Certifying the spin gap of a six-site piece of the triangular lattice in the Hubbard model

The sites, with one orbital each, lie on a triangular grid:

   1   2
 3   4   5
   6

The nine nearest-neighbour bonds are 1–2, 3–4–5, 1–3, 1–4, 2–4, 2–5, 3–6 and 4–6. The Hamiltonian is H = −Σ tᵢⱼhᵢⱼ + U Σ nᵢ↑nᵢ↓, where hᵢⱼ = Σσ (c†ᵢσ cⱼσ + h.c.) hops along a bond. The hopping tᵢⱼ is 0.3 on 4–5 and 4–6, and 1 on the other bonds, with U = 8.

For four electrons in this finite lattice model, E(S) is the lowest energy with total spin S. Which spin lies lowest, and by how much?

Bounds are rounded outwards (lower ones down, upper ones up). Gaps and percentages come from the rounded numbers.

The one-electron levels are −2.828, −1, −0.030, 1, 1.057 and 1.801, so four free electrons close a shell below a gap of 0.970. Site by site, the frontier orbitals are (0, 0.50, −0.50, 0, 0.50, −0.50) at −1 and (0.48, −0.06, −0.06, 0.13, −0.61, −0.61) at −0.030.

S | multiplets | free electrons | E(S) ≤ (numerical eigenvector)
0 | 105 | −7.66 | −5.200
1 | 105 | −6.69 | −5.000
2 | 15 | −2.86 | −2.857

The trial states suggest Δ = E(1) − E(0) ≈ 0.200, but a positive lower bound on Δ needs a lower bound on E(1) above −5.200. We minimize ⟨H⟩ over moments for which ⟨A†B⟩ is a positive semidefinite matrix, and verify the dual solution in interval arithmetic. The sector enters as ⟨A†Z⟩ = 0 for Z = Σnᵢ − 4 and the total Sᶻ − S and S⁺, which annihilate a multiplet's top state. Operators that lead to an impossible sector are set to annihilate the state. Moments are averaged over the symmetry (2↔3, 5↔6). Rung 0 draws A and B from 1, cᵢσ, nᵢ, nᵢ↑nᵢ↓, cᵢ↑cᵢ↓ and the spins Sᵢ, and each later rung adds a family, all together with adjoints, spin-rotated images and i ↔ j.

rung | added | moments | seconds | E(0) ≥ | E(1) ≥ | Δ ≥ | Δ ≤
0 | – | 69 and 123 | 0.1 | −7.657 | −6.687 | −1.487 | 2.657
1 | nᵢ↓cᵢ↑ on the 6 sites | 94 and 173 | 0.1 | −5.884 | −5.363 | −0.163 | 0.884
2 | Sᶻᵢcⱼ↑ + S⁻ᵢcⱼ↓ on the 9 bonds | 221 and 457 | 0.4 | −5.378 | −5.111 | 0.089 | 0.378
3 | Sᶻᵢcₖ↑ + S⁻ᵢcₖ↓ on the 6 pairs i, k two bonds apart | 342 and 757 | 1.0 | −5.295 | −5.070 | 0.130 | 0.295
4 | c†c and cc on all 15 pairs (the D, Q and G conditions) | 454 and 1051 | 2.7 | −5.264 | −5.002 | 0.198 | 0.264
5 | Sᶻᵢ(nⱼ↓ − ½)cⱼ↑ + S⁻ᵢ(nⱼ↑ − ½)cⱼ↓ on the 9 bonds | 698 and 1533 | 7.7 | −5.227 | −5.002 | 0.198 | 0.227
6 | nᵢcⱼ↑ on the 9 bonds | 939 and 2082 | 16 | −5.215 | −5.001 | 0.199 | 0.215
7 | three-site density matrices, ρ ⪰ 0 on the 13 connected triples | 1115 and 2509 | 62 | −5.207 | −5.001 | 0.199 | 0.207

Rung 2 is the first to prove Δ > 0, and the last bracket is 4.0% as wide as the expected gap. For the other spins, a certified diagonalization gives E(2) ≥ −2.858. So the ground state is a singlet, and these bounds put every other spin at least 0.199 higher. Here the sectors are small enough for verified Cholesky factorizations of H − E. With the numerical eigenvectors they give −5.2005 ≤ E(0) ≤ −5.2004 and −5.0002 ≤ E(1) ≤ −5.0001, so 0.2002 ≤ Δ ≤ 0.2004. The differences of each rung's two lower bounds, 0.521, 0.267, 0.225, 0.262, 0.225, 0.214 and 0.206 from rung 1 on, are only estimates. At rung 6, a rotation-invariant mixture with only ⟨S²⟩ ≥ 2 has 939 moments and gives E(1) ≥ −5.033, a loss of 0.032. Keeping Sᶻ = 1 but dropping the condition on S⁺ gives −5.001, with no loss at these digits.

Some uncertified moments at rung 7, beside the symmetry-averaged trial states', are:

moment | S = 0, optimum | S = 0, trial | S = 1, optimum | S = 1, trial
⟨Sᶻ₁⟩ | 0.000 | 0.000 | 0.071 | 0.071
⟨Sᶻ₂⟩ | 0.000 | 0.000 | 0.096 | 0.096
⟨Sᶻ₄⟩ | 0.000 | 0.000 | −0.037 | −0.037
⟨Sᶻ₅⟩ | 0.000 | 0.000 | 0.387 | 0.387
⟨h₁₂⟩ | 0.792 | 0.790 | 0.787 | 0.787
⟨h₁₄⟩ | 0.993 | 0.994 | 0.991 | 0.991
⟨h₂₄⟩ | 0.802 | 0.801 | 0.839 | 0.839
⟨h₂₅⟩ | 0.876 | 0.877 | 0.693 | 0.693
⟨h₄₅⟩ | 0.298 | 0.296 | 0.147 | 0.147
electrons per orbital at −1.000 | 1.462 | 1.464 | 0.961 | 0.961
electrons per orbital at −0.030 | 0.367 | 0.364 | 0.974 | 0.974
electrons per orbital at 1.000 | 0.174 | 0.172 | 0.081 | 0.081
electrons per orbital at 1.057 | 0.094 | 0.094 | 0.111 | 0.111

For other values of U the first rungs give these lower bounds on Δ.

U | E(0) ≤ | E(1) ≤ | difference | rung 1 | rung 2 | rung 3 | rung 4 | rung 5 | rung 6 | rung 7
−8 | −18.232 | −12.527 | 5.705 | 4.984 | 5.310 | 5.407 | 5.699 | 5.699 | 5.700 | 5.704
−2 | −9.417 | −7.728 | 1.689 | 1.584 | 1.640 | 1.661 | 1.688 | 1.688 | 1.688 | 1.688
1 | −7.033 | −6.295 | 0.738 | 0.717 | 0.730 | 0.733 | 0.737 | 0.737 | 0.737 | 0.737
2 | −6.550 | −5.980 | 0.570 | 0.503 | 0.548 | 0.557 | 0.569 | 0.569 | 0.569 | 0.569
4 | −5.888 | −5.519 | 0.369 | 0.187 | 0.310 | 0.334 | 0.368 | 0.368 | 0.368 | 0.368
16 | −4.670 | −4.568 | 0.102 | −0.442 | −0.055 | −0.006 | 0.098 | 0.098 | 0.100 | 0.101